Spin-3/2 Ising model on the breathing kagome lattice, with J₁, J₂, J₃, h and D

The infinite breathing kagome lattice has sites (0,0), (2,0), (0,2), repeated with periods (5,0) and (0,5), with metric R² = x² + xy + y². Each site has a doubled spin S = ±1 or ±3, and H = Σ J SᵢSⱼ + Σ D Sᵢ² − Σ h Sᵢ, counting each pair once, with couplings labelled by symmetry class.

class | R² | example | pairs per site
1 | 4 | (0,0) to (2,0) | 1
2 | 9 | (−3,0) to (0,0) | 1
3 | 19 | (−3,0) to (0,2) | 2

Bound the ground-state energy per site, E₀, for (J₁, J₂, J₃, h, D) = (10, 2, 1, 74, 7), (4, −1, 1, 19, 2), (6, 2, −2, 46, 5) and (8, 3, −1, 15, 6).

With spatial averages M = ⟨S⟩, Q = ⟨S²⟩ and C = ⟨SᵢSⱼ⟩, the energy per site is E = J₁C₁ + J₂C₂ + 2J₃C₃ − hM + DQ. An inequality that holds in every state of a small cluster can be averaged over all the cluster's symmetry images. That makes it a linear constraint on these moments in any configuration, periodic or not. Below, a, b, c, … are the values on a cluster's sites, in order, and brackets give the classes of their pairs. Each step adds a constraint that the last optimum violates, and minimizes E again. The steps were picked from a wider search, with the final certificate known.

For (10, 2, 1, 74, 7), E = −74M + 7Q + 10C₁ + 2C₂ + 2C₃. Term by term, E ≥ −341 at the moments (M, Q, C₁, C₂, C₃) = (3, 1, −9, −9, −9).
On the site a (0,0), ⟨(a−2)²⟩ = 4 − 4M + Q ≥ 1, as the sum is odd, so L₁ = 3 − 4M + Q ≥ 0. It was −8 at the last optimum; now linear programming gives E ≥ −285 at (3, 9, −9, −9, −9).
On the equilateral triangle a (0,0), b (2,0), c (0,2) [all pairs in class 1], (a+b+c−6)² ≥ 1 gives L₂ = 35 − 36M + 3Q + 6C₁ ≥ 0. It was −100; now E ≥ −355/3 at (3, 9, 23/3, −9, −9).
On (5,0), (0,2), (2,5) [all pairs in class 3], (a+b+c−4)² ≥ 1 gives L₃ = 5 − 8M + Q + 2C₃ ≥ 0. It was −28; now E ≥ −271/3 at (3, 9, 23/3, −9, 5).
On (0,−3), (−3,0), (0,0) [all pairs in class 2], (a+b+c−4)² ≥ 1 gives L₄ = 5 − 8M + Q + 2C₂ ≥ 0. It was −28; now E ≥ −623/9 at (−4/9, 1, −9, −43/9, −43/9).
On the sites of L₂, (a+b+c−4)² ≥ 1 gives L₅ = 5 − 8M + Q + 2C₁ ≥ 0. It was −76/9; now E ≥ −65 at (5/3, 11/3, 7/3, 7/3, 7/3).
The certificate is E + 65 = (3/2)L₂ + L₃ + L₄ + (1/2)L₅, in which no term is negative. From above, a search of periodic cells suggests S = −1 where y ≡ 2 mod 5; otherwise S = +3 (3-site cell). Per cell SᵢSⱼ sums to 3 over 3, 3 over 3 and 6 over 6 pairs, and the moments are (5/3, 19/3, 1, 1, 1), so E₀ = −65.
Relative to the ordering energy (a uniformly random configuration’s energy minus this one’s), 35 + 65 = 100, the gap went 276%, 220%, 53%, 25%, 4.2%, 0, and dropping one constraint reopens it to 24% (L₂), 25% (L₃), 25% (L₄) or 4.2% (L₅).

For (4, −1, 1, 19, 2), E = −19M + 2Q + 4C₁ − C₂ + 2C₃. With L₁ to L₅, E ≥ −71/2 at (−1/2, 9, −9, 9, −9).
On the sites of L₂, (a+b+c−2)² ≥ 1 gives L₆ = 1 − 4M + Q + 2C₁ ≥ 0. It was −6; now E ≥ −28 at (1, 9, −3, 9, −3).
The certificate is E + 28 = L₃ + (3/4)L₅ + (5/4)L₆ + (9 − Q) + (9 − C₂). Take S = −3 where x − y ≡ 0 mod 3; otherwise S = +3 (9-site cell). Per cell SᵢSⱼ sums to −27 over 9, 81 over 9 and −54 over 18 pairs, which matches the optimum, so E₀ = −28.
Relative to the ordering energy, 10 + 28 = 38, the gap went 20%, 0, and dropping one constraint reopens it to 37% (L₃), 2.6% (L₅) or 20% (L₆). For general couplings the multipliers are J₃ on L₃, (h − 2J₁ − 8J₃)/4 on L₅, (4J₁ + 8J₃ − h)/4 on L₆, (J₁ + 2J₃ − 2D)/2 on (9 − Q) and −J₂ on (9 − C₂). Varying h alone, the proof holds for 16 ≤ h ≤ 24.

For (6, 2, −2, 46, 5), E = −46M + 5Q + 6C₁ + 2C₂ − 4C₃. With L₁ to L₆, E ≥ −227/3 at (5/3, 11/3, 7/3, 7/3, 9).
On (−3,0), (0,2) [in class 3], (a−b+1)² ≥ 1 gives L₇ = Q − C₃ ≥ 0. It was −16/3; now E ≥ −73 at (3, 9, 23/3, 5, 9).
On (0,0), (2,0) [in class 1], −3a − 3b + ab ≥ −9 in all 4² states, so L₈ = 9 − 6M + C₁ ≥ 0. It was −4/3; now E ≥ −65 at (3, 9, 9, 5, 9).
On (−3,0), (0,0) [in class 2], −3a − 3b + ab ≥ −9 in all 4² states, so L₉ = 9 − 6M + C₂ ≥ 0. It was −4; now E ≥ −187/3 at (5/3, 19/3, 1, 1, 19/3).
The certificate is E + 187/3 = (1/6)L₂ + (1/2)L₄ + 4L₇ + 5L₈ + L₉. Take S = −1 where x − y ≡ 0, 7, 8 mod 15; otherwise S = +3 (9-site cell). Per cell SᵢSⱼ sums to 9 over 9, 9 over 9 and 114 over 18 pairs, which matches the optimum, so E₀ = −187/3.
Relative to the ordering energy, 25 + 187/3 = 262/3, the gap went 15%, 12%, 3.1%, 0, and dropping one constraint reopens it to 0.76% (L₂), 15% (L₇), 6.1% (L₈) or 3.1% (L₉). Dropping just L₄ costs nothing. The simpler choice of S = +3 everywhere has moments (3, 9, 9, 9, 9), so the certificate's nonzero terms are L₂ = 8 and L₄ = 8, and it lies (1/6)·8 + (1/2)·8 = 16/3 above the lower bound.

For (8, 3, −1, 15, 6), E = −15M + 6Q + 8C₁ + 3C₂ − 2C₃. With L₁ to L₉, E ≥ −34 at (−3, 1, −7, −9, 1).
On the sites of L₄, (a+b+c)² ≥ 1 gives L₁₀ = −1 + 3Q + 6C₂ ≥ 0. It was −52; now E ≥ −19 at (−2, 9, −9, −13/3, 9).
On the sites of L₂, (a+b+c)² ≥ 1 gives L₁₁ = −1 + 3Q + 6C₁ ≥ 0. It was −28; now E ≥ −50/3 at (1/3, 9, −13/3, −13/3, 9).
On the sites of L₂, ab + ac + bc ≥ −9 in all 4³ states, so L₁₂ = 3 + C₁ ≥ 0. It was −4/3; now E ≥ −43/3 at (2/3, 23/3, −3, −11/3, 23/3).
On the sites of L₄, (a+b+c−2)² ≥ 1 gives L₁₃ = 1 − 4M + Q + 2C₂ ≥ 0. It was −4/3; now E ≥ −38/3 at (1/3, 19/3, −3, −3, 19/3).
The certificate is E + 38/3 = (5/2)L₆ + 2L₇ + (1/12)L₁₀ + 3L₁₂ + (5/4)L₁₃. Take S = −3 where x − y ≡ 0, 7, 8 mod 15; S = +3 for 5, 12, 13; otherwise S = +1 (9-site cell). Per cell SᵢSⱼ sums to −27 over 9, −27 over 9 and 114 over 18 pairs, which matches the optimum, so E₀ = −38/3.
Relative to the ordering energy, 30 + 38/3 = 128/3, the gap went 50%, 15%, 9.4%, 3.9%, 0, and dropping one constraint reopens it to 7.0% (L₆), 19% (L₇), 9.4% (L₁₂) or 3.9% (L₁₃). Dropping just L₁₀ costs nothing. For general couplings the multipliers are (4J₃ + 2D − J₂)/2 on L₆, −2J₃ on L₇, (8J₃ − h + 4D)/12 on L₁₀, J₁ + J₂ − 4J₃ − 2D on L₁₂ and (2J₂ − 8J₃ + h − 4D)/4 on L₁₃. Varying h alone, the proof holds for 10 ≤ h ≤ 16. Above 16 the structure is beaten by S = −3 where x − y ≡ 0, 7, 8 mod 15; otherwise S = +3 (9-site cell), with moments (1, 9, −3, −3, 9).

The searches whose results were kept took 0.2 s.